Dicke model of 10 + 2 + 1 qubits with a diamagnetic term

Qubits with Pauli matrices X, Y, Z form groups of N = 10, 2 and 1, and Σₛ sums over group s. They couple to an untruncated mode through q = a + a† and yₛ = ΣₛXᵢ/√Nₛ. In units of a's quantum,
H = a†a + 0.25Σ₁Zᵢ + 0.75Σ₂Zᵢ + 2Σ₃Zᵢ + 0.25q² + 0.6qy₁ + 0.3qy₂ + 0.3qy₃.
Enclose the ground energy E over all spin sectors, and ⟨q²⟩.

Bounds are rounded outwards (lower ones down, upper ones up), and product states' energies are rounded up. Gaps come from the printed numbers.

With |A|² = A†A, a†a = |a − a†|²/4 + q²/4 − 1/2, so the commuting coordinates x = (q, y₁, y₂, y₃) have the potential xᵀKx/4, with K = [2, 1.2, 0.6, 0.6; 1.2, 0, 0, 0; 0.6, 0, 0, 0; 0.6, 0, 0, 0]. The qubits' splittings are Δ = 0.5, 1.5, 4. If each group were an oscillator (Holstein–Primakoff), the squared frequencies would be the eigenvalues of diag(1, 0.5, 1.5, 4)(K + diag(0, 0.5, 1.5, 4)), so z⁴ − 20.5z³ + 74.8625z² − 64.61z − 10.89 = 0 and z ≈ −0.144, 1.60, 2.94, 16.1. A negative root means that ⟨X⟩ = 0 is unstable at large N, so there is no estimate. A product state with ⟨X⟩ = 0.807, 0.454, 0.261, and each mode in its best Gaussian state, gives E ≤ −6.1602. Ritz's method on 546 permutation-symmetric states about ⟨X⟩ = 0 gives E ≤ −6.2560, a gain of C ≈ 0.0958.

From below, subtract |A|²/4 for one operator A on each mode and each qubit, as if the ground state were a Gaussian in x.
For a: A = (a − a†) + 1.334q + 0.855y₁ + 0.232y₂ + 0.116y₃. Its commutator leaves (1.334 − 1)/2 = 0.167.
For a qubit of group 1: A = −icY + 0.923(X − y₁/√10) + (0.335q + 0.309y₁ − 0.054y₂ − 0.01y₃)/√10. Its own X has the weight 0.923 + (0.309 − 0.923)/10 = 0.8616, so c = 0.5/0.8616 ≈ 0.58032 makes the commutator supply 0.25Z. In the sum over the group, Σ(X − y/√N)² = N − y² and its cross terms cancel, so the group costs 10(c² + 0.923²)/4 ≤ 2.9718.
For a qubit of group 2: A = −icY + 1.305(X − y₂/√2) + (0.242q − 0.143y₁ + 1.282y₂ − 0.006y₃)/√2. Its own X has the weight 1.305 + (1.282 − 1.305)/2 = 1.2935, so c = 1.5/1.2935 ≈ 1.1596444, and the cost is 2(c² + 1.305²)/4 ≤ 1.524.
For the single qubit: A = −icY + 0.221q − 0.048y₁ − 0.01y₂ + 2.037y₃, with c = 4/2.037. Adding 2.041²(y₃² − 1)/4 = 0 makes its cost (c² + 2.041²)/4 ≤ 2.0055.
Let W's rows be the linear forms in x that end each A. What is left of K is
K + diag(0, 0.923², 1.305², 2.041²) − WᵀW = [0.000814, 0.001129, 0.000568, −0.000119; 0.001129, 0.00267, 0.001172, 0.000828; 0.000568, 0.001172, 0.002661, 0.00061; −0.000119, 0.000828, 0.00061, 0.00272].
That is positive semidefinite, with the nonzero pivots 8.1e-4, 0.0011, 0.0021, 0.0018, so E ≥ 0.167 − 2.9718 − 1.524 − 2.0055 = −6.3343.

With more digits, and with parts of W left out:
restriction | lower bound | gap/C | time
no x in the mode's A (adiabatic) | −6.868 | 6.4 | 20 ms
W diagonal | −7.894 | 17 | 20 ms
no q in the qubits' A | −6.403 | 1.5 | 20 ms
no y in the mode's A | −6.796 | 5.6 | 20 ms
no restriction | −6.3293 | 0.77 | 20 ms

Re-optimized squares give H + 0.05q² ≥ −6.1679 and H − 0.05q² ≥ −6.548. Subtracting E ≤ −6.256 and dividing shows 1.762 ≤ ⟨q²⟩ ≤ 5.84 in the ground state, where a's vacuum has 1.

With one thing changed, and C taken afresh in each row:
change | product state's ⟨X⟩ | its energy | oscillator estimate | E | gap/C
mode–qubit couplings × 0.25 | 0, 0, 0 | −5.7928932 | −5.8036197 | [−5.8035970, −5.8035935] | 3.3e-4
× 0.5 | 0, 0, 0 | −5.79289 | −5.84065 | [−5.84005, −5.83994] | 0.0023
× 0.75 | 0, 0, 0 | −5.7928 | −5.9437 | [−5.9288, −5.9258] | 0.023
× 1.5 | 0.971, 0.835, 0.627 | −9.171 | unstable | [−9.278, −9.207] | 2.0
× 2 | 0.992, 0.944, 0.835 | −14.538 | unstable | [−14.613, −14.555] | 3.4
each N × 4 | 0.807, 0.454, 0.261 | −25.262 | unstable | [−25.426, −25.341] | 1.1
each N × 20 | 0.807, 0.454, 0.261 | −127.139 | unstable | [−127.302, −127.216] | 1.1